Free energy of the Ising ferromagnet in a field on the simple cubic lattice

The infinite simple cubic lattice has a site at each integer (x,y,z). Bonds join sites that differ by (1,0,0), (0,1,0) or (0,0,1). Each site has a spin + or −, and δᵢⱼ is 1 for equal spins and 0 otherwise, while uᵢ is 1 for + and 0 for −. The Boltzmann weight has a factor (4/3)^δᵢⱼ for each bond and (4/3)^uᵢ for each site. Up to a shift of the energy's zero, that is H = −ΣJσᵢσⱼ − hΣσᵢ with βJ = 0.144 and βh = 0.144. Z sums these weights on a box of N sites with free boundaries. Bound p = lim (ln Z)/N, which is −βf per site.

Bounds are rounded outwards (lower ones down, upper ones up). Gaps and percentages come from the printed numbers.

Give the states +, − independent probabilities (7/9, 2/9) on every site. By Gibbs–Bogoliubov, p is at least any state's entropy plus its mean log weight, here 0.5297 + (53/27) ln(4/3) + (7/9) ln(4/3), so p ≥ 1.3181.

Order the sites by z, then y, then x, and write the weight as a product of one factor W per site, which depends on that site and on a few earlier ones, its shield. Summing over the last site turns its W into a number R(shield), and so on backwards, so each site multiplies Z by between min R and max R. Moving a positive factor from some sites in one W to their translates in another leaves p unchanged, and can make R more even. Site 0 is the origin, and its shield is the first k of 1, 2, … = (−1,0,0), (0,−1,0), (0,0,−1), (1,−1,0), (0,1,−1), (1,0,−1), (1,1,−1), (2,−1,0), (0,2,−1), (−1,1,−1), (2,0,−1), (1,2,−1), (2,1,−1), (−2,0,0).

With nothing moved, only the sites that interact with site 0 matter.
W = (4/3)^(u₀ + δ₀₁ + δ₀₂ + δ₀₃), so R(+++) = 256/81 + 1 = 337/81, R(+−−) = R(−+−) = R(−−+) = 2×16/9 = 32/9, and otherwise R = 100/27.
Hence 32/9 ≤ e^p ≤ 337/81, and 1.268 ≤ p ≤ 1.426.

At k = 3, move factors from 1 to 0; 2 to 0 and 3 to 0.
W = (4/3)^(u₀ + δ₀₁ + δ₀₂ + δ₀₃) · (15/14)^(3u₀ − u₁ − u₂ − u₃), so R(+++) = 3.1605 + 0.8130 ≈ 3.974, R(++−) = R(+−+) = R(−++) = 2.540 + 1.161 = 3.701, R(+−−) = R(−+−) = R(−−+) = 2.041 + 1.659 = 3.700, R(−−−) = 1.640 + 2.370 = 4.010.
Hence, rounding outwards, 3.700 ≤ e^p ≤ 4.011, and 1.308 ≤ p ≤ 1.390.

Next, arbitrary moved factors are optimized for each side separately, the lower one by a local search. The upper bound is then the Markov entropy decomposition, which replaces the entropy per site by that of a site given its shield. Gaps are relative to Δ = p − 1.2685, the gain over uniformly random states, which is 0.0687 at the midpoint of the best bounds.
k | shield states | p ≥ | p ≤ | gap/Δ | time
3 | 8 | 1.324 | 1.383 | 86% | 0.1 s
4 | 16 | 1.326 | 1.360 | 49% | 0.1 s
5 | 32 | 1.329 | 1.357 | 41% | 0.2 s
6 | 64 | 1.333 | 1.344 | 16% | 0.2 s
8 | 256 | 1.3343 | 1.3434 | 13% | 0.4 s
10 | 1,024 | 1.3353 | 1.3401 | 7.0% | 1 s
12 | 4,096 | 1.3358 | 1.3386 | 4.1% | 5 s
14 | 16,384 | 1.3359 | 1.3385 | 3.8% | 53 s

Adding (1,0,−1) at k = 6 divides the gap by 2.5, while adding (0,1,−1) at k = 5 removes 18% of it. The Bethe approximation, 1.3361, is not excluded by the bounds. At k = 8, the upper bound is 1.426 with nothing moved, 1.3828 with one-site factors, 1.3444 with pairs and 1.3434 with triples, as with all factors.

The local distribution that attains the k = 14 upper bound has, uncertified, ⟨δᵢⱼ⟩ = 0.659 and ⟨uᵢ⟩ = 0.721, against 0.654 and 0.778 in the product state. With the weight (4/3)^(uᵢ) changed to w^(uᵢ), the bounds on p are these.
w | product state ≥ | k = 8 ≥ | k = 8 ≤
11/10 | 1.179 | 1.203 | 1.220
6/5 | 1.239 | 1.259 | 1.273
5/4 | 1.269 | 1.287 | 1.299
4/3 | 1.318 | 1.3343 | 1.3434
3/2 | 1.412 | 1.4246 | 1.4305
5/3 | 1.499 | 1.5097 | 1.5137
5/2 | 1.858 | 1.86196 | 1.86285